Umbrella motion of the oxiranyl radical

Let x measure the pyramidal distortion at the three-coordinate C in the oxiranyl radical (SMILES [CH]1CO1), as mass-weighted distance from planarity along a relaxed path, in units of 0.83 √u Å. In cm⁻¹, on the whole line,

H = −24.5 d²/dx² + V, V = −5355x² + 3471x⁴.

V was fitted to B3LYP/def2-TZVPP energies for |x| ≤ 1.0 (rms error 40 cm⁻¹); the rounded numbers define H. Bound the lowest even and odd levels, E₀ and E₁, and their difference δ. All claims are about this model, not about experiment.

Bounds, including derived ones and any figure marked "at most", are rounded outwards (lower ones down, upper ones up). Widths, ratios and the percentage come from the printed numbers.

V has minima of −2065.4 at x = ±0.878, with harmonic quantum 1024. A tangent to V as a function of x² is an oscillator that lies under it:

V ≈ −2074 + 11.166x² + 3471(x² − 0.773)².

Dropping the last term gives E₀ ≥ −2058, from −2074.0 + √(24.5·11.166). That falls short of the best upper bound below by 99% of the zero-point energy, 494.9. The tangent at x² = 0.784 gives E₁ ≥ −1995, from −2133.5 + 3√(24.5·87.528).

Bazley and Fox keep part of what was dropped: R² ≥ RPR for any projector P. For that take

V = −19992.96 + 11305.8x² + 3471(x² − 2.4)².

Its oscillator has states |n⟩ at −19992.96 + 526.300(2n + 1), and R = x² − 2.4 has ⟨n|R|n⟩ = 0.02328(2n + 1) − 2.4 and ⟨n + 2|R|n⟩ = 0.02328√((n + 1)(n + 2)). The rest of V is 3471R². With P on the first N states of a given parity, only finitely many levels move. For N = 1, R|0⟩ = −2.377|0⟩ + 0.03292|2⟩, so the even block is

[140.4, −271.6; −271.6, −17357.7],

with lowest eigenvalue at least −17362; the first unmoved even level is −15260. The smaller of the two bounds E₀, and is still below the tangent bound. Upper ends in the table are Ritz values in the same N + 1 states.

N | E₀ | E₁ | δ | width/final δ | time
1 | [−17362, −161] | [−16311, −186] | [−16150, 17176] | 190000 | 6 ms
2 | [−15260, −479] | [−14209, −630] | [−13730, 14630] | 160000 | 7 ms
4 | [−11063, −1133] | [−10017, −1252] | [−8884, 9811] | 100000 | 9 ms
6 | [−6889, −1483] | [−5851, −1521] | [−4368, 5368] | 54000 | 9 ms
8 | [−2773, −1566] | [−1797, −1568] | [−231, 1205] | 8000 | 10 ms
10 | [−1570.523, −1570.446] | [−1570.337, −1570.276] | [0.10, 0.25] | 0.84 | 10 ms
12 | [−1570.4582, −1570.4556] | [−1570.27696, −1570.27660] | [0.1786, 0.1816] | 0.017 | 10 ms
14 | [−1570.455830, −1570.455815] | [−1570.2766596, −1570.2766537] | [0.179155, 0.179177] | 0.00012 | 20 ms
16 | [−1570.45581621, −1570.45581617] | [−1570.27665421, −1570.27665417] | [0.17916196, 0.17916204] | 4.5×10⁻⁷ | 20 ms

The two brackets separate at N = 10. At N = 6 the lower bound on E₀ is off by at most 5400 and the upper one by at most 88. The last row also gives E₂ in [−671.05290, −671.05289] and E₃ in [−657.18843, −657.18842]. Since E₀ < V(0) = 0, the ground state of the oxiranyl radical dips at planarity; the higher eigenvalues of the last row's matrices show that exactly 5 levels lie below the barrier. The splitting is 5.3711 to 5.3712 GHz. E₃ − E₂ is 77 times δ. The semiclassical estimate 1024·exp(−7.441)/√(eπ) = 0.206, with the barrier integral at the harmonic level, is 1.15 times δ.

With the same V and other masses, and R chosen afresh for each:

change | kinetic coefficient | N | E₀ | δ | lower end/0.17916196
D for H on the three-coordinate C | 14.9 | 16 | [−1676.20, −1676.19] | [0.0077975, 0.0077979] | 0.0435
T for H on the three-coordinate C | 11.6 | 18 | [−1720.86, −1720.85] | [0.0011766, 0.0011767] | 0.00657

Gaps and ratios use the printed bounds unless stated. Intermediate decimals and uncertified values are each rounded from full precision. The final bounds are the row N = 16, and the worked block is the row N = 1.